Lower bounds from smaller clusters, for t d π⁻ μ⁻

Four point charges move in continuous three-dimensional space, with H = Σ pᵢ²/2mᵢ + Σᵢ<ⱼ qᵢqⱼ/rᵢⱼ and ħ = 1. Particles 1 to 4 are t, d, π⁻, μ⁻, with charges +1, +1, −1, −1 and masses 26.58, 17.75, 1.321, 1 in muon masses, so that energies are in muonic hartree. Only Coulomb forces act, and nothing decays. E is the bottom of the spectrum, at zero total momentum. Labels such as 13 name groups of particles. Bound E by splitting H.

Bounds are rounded outwards (lower ones down, upper ones up), with the hydrogen molecules' inverse masses and each ν in the sums over pairs rounded down. Gaps, and percentages of them, come from the printed numbers.

If H is split into pieces, E is at least the sum of their ground energies. An attraction −g/r with kinetic energy νk²/2, where the momentum k is conjugate to the separation, has the ground energy −g²/(2ν). An isolated pair has ν = 1/mᵢ + 1/mⱼ:
attracting pairs | g | ν | energy alone
13 | 1 | 1/26.58 + 1/1.321 | −0.6292
14 | 1 | 1/26.58 + 1 | −0.4819
23 | 1 | 1/17.75 + 1/1.321 | −0.6147
24 | 1 | 1/17.75 + 1 | −0.4733

Drop the repulsions (12, 34) and divide each particle's kinetic energy equally among its attractions. Rounded down, the pairs get ν₁₃ = 0.3973; ν₁₄ = 0.5188; ν₂₃ = 0.4066; ν₂₄ = 0.5281, so E ≥ −½[1/0.3973 + 1/0.5188 + 1/0.4066 + 1/0.5281] ≥ −4.3988. Better, particle 1 gives all to 13; 2 gives all to 23; 3 gives 0.51 to 13 and 0.49 to 23; 4 gives 0.5 to 14 and 0.5 to 24. Then ν₁₃ = 0.4236; ν₁₄ = ν₂₄ = 0.5; ν₂₃ = 0.4272, and E ≥ −½[1/0.4236 + 2 × 1/0.5 + 1/0.4272] ≥ −4.3508.

At zero total momentum p₁ can be eliminated, and any combination Σcₙpₙ with cⱼ − cᵢ = 1 (and c₁ = 0) is conjugate to the separation of i and j. A semidefinite program picks
k₁₃ = 0.234p₂ + p₃ + 0.125p₄, ν₁₃ = 0.502
k₁₄ = 0.16p₂ + 0.086p₃ + p₄, ν₁₄ = 0.606
k₂₃ = −0.252p₂ + 0.748p₃ − 0.106p₄, ν₂₃ = 0.508
k₂₄ = −0.174p₂ − 0.073p₃ + 0.826p₄, ν₂₄ = 0.611
To three decimals, Σνk² is 0.094p₂² + 0.794p₃² + 1.036p₄² + 0.076p₂·p₃ + 0.075p₂·p₄ + 0.075p₃·p₄, and twice the kinetic energy is 0.094p₂² + 0.795p₃² + 1.038p₄² + 0.075p₂·p₃ + 0.075p₂·p₄ + 0.075p₃·p₄. Unrounded, the latter minus the former is positive semidefinite. So E ≥ −½[1/0.502 + 1/0.606 + 1/0.508 + 1/0.611] ≥ −3.6237.

A triple can also keep part of a repulsion. Each takes a positive part of the kinetic form, which fixes its three ν (rounded here, with their shares of the isolated values; the rest of each is spent in triples that lack that pair). Its energy is at least inf (hφ)/φ for its Hamiltonian h and any φ > 0 (Barta). Here log φ is a polynomial of 255 terms in compactified distances, and Bernstein expansions verify the infimum. With optimized shares:
134: potential −0.43/r₁₃ − 0.48/r₁₄ + 0.5/r₃₄, with ν₁₃ = 0.2486 (31%), ν₁₄ = 0.3098 (30%), ν₃₄ = 0.2457 (14%). Its pair 13 alone would have −0.3719, and the triple is above −0.37610.
234: potential −0.44/r₂₃ − 0.48/r₂₄ + 0.5/r₃₄, with ν₂₃ = 0.2636 (32%), ν₂₄ = 0.3132 (30%), ν₃₄ = 0.2620 (15%). Its pair 24 alone would have −0.3678, and the triple is above −0.37243.
123: potential −0.57/r₁₃ − 0.56/r₂₃ + 0.59/r₁₂, with ν₁₃ = 0.4382 (55%), ν₂₃ = 0.4427 (54%), ν₁₂ = 0.0017 (1.8%). Its pair 13 alone would have −0.3707, and the triple is above −0.41599.
124: potential −0.52/r₁₄ − 0.52/r₂₄ + 0.41/r₁₂, with ν₁₄ = 0.5644 (54%), ν₂₄ = 0.5750 (54%), ν₁₂ < 0.0001. Its pair 14 alone would have −0.2395, and the triple is above −0.34484.
So E ≥ −0.37610 − 0.37243 − 0.41599 − 0.34484 ≥ −1.5094.

Alternatively, keep all six forces. At each distance R of its nuclei, a hydrogen molecule's electrons lie above the clamped curve W(R), which includes 1/R and is bounded below separately. Let −ε(s) be the resulting lower bound on the nuclear motion sk²/2 + W, so that ε(0) = 1.1746. Let 3 and 4 play the molecule's electrons, with an inverse mass of at least a = 0.757, and keep only the relative motion of 1 and 2, whose inverse masses, rounded down, add up to ν = 0.09395. Scaling gives s = ν/a ≥ 0.12, and E ≥ −ε/a = −1.0824/0.757 ≥ −1.4299. Better, give a share θ of the whole potential to this molecule, with a = 0.757, and the rest to a second, of opposite charges, in which 1 and 2 play the electrons, with inverse mass b = 0.03005. What is left lets the nuclei vibrate with s = (0.09395 − 2b)/a ≥ 0.044 and (1.757 − 2a)/b ≥ 8. So E ≥ −1.1155θ²/a − 1.0118(1 − θ)²/b, whose maximum, near θ = 0.958, is at least −1.4118. The value ε = 1.0118 isn't set by the well, but is all that is proved about W beyond R = 170.

From above, 200 correlated Gaussians give E ≤ −1.2047, in ball arithmetic. Relative to that energy:
pieces | E ≥ | gap | seconds
pairs, equal shares | −4.3988 | 265% | –
pairs, tuned shares | −4.3508 | 261% | –
pairs, mixed momenta | −3.6237 | 201% | 0.07
triples | −1.5094 | 25% | 110
one hydrogen molecule | −1.4299 | 19% | –
two hydrogen molecules | −1.4118 | 17% | –
Thus −1.4118 ≤ E ≤ −1.2047, from the row for two hydrogen molecules. Triples close 87% of the gap that pairs leave.

The rest is uncertified. The triples' own trial energies add up to −1.4907, so up to about 6.1% of their gap comes from bounding them, and the rest from the splitting. With the repulsions dropped, the best triples would give about −3.47. In the Gaussian state the repulsion is 0.658 (12) and 0.565 (34), or 51% of the pairs' gap of 2.4190. Each triple's mean in that state exceeds its bound. The last column is the loss, relative to |E|, of the best splitting without that triple and its copies.
triple | mean | excess, over all copies | loss without it
134 | −0.26346 | 0.11264 | 17%
234 | −0.25813 | 0.11430 | 17%
123 | −0.38184 | 0.03415 | 49%
124 | −0.30136 | 0.04348 | 29%

The relaxations' optimal ⟨1/r⟩, beside the Gaussian state's:
pairs | coupling | pairs' optimum | triples' optimum | Gaussians
12 | +1 | dropped | 0.59 | 0.658
13 | −1 | 1.99 | 1.0 | 1.02
14 | −1 | 1.65 | 0.89 | 0.817
23 | −1 | 1.97 | 1.0 | 0.985
24 | −1 | 1.64 | 0.88 | 0.814
34 | +1 | dropped | 0.27 | 0.565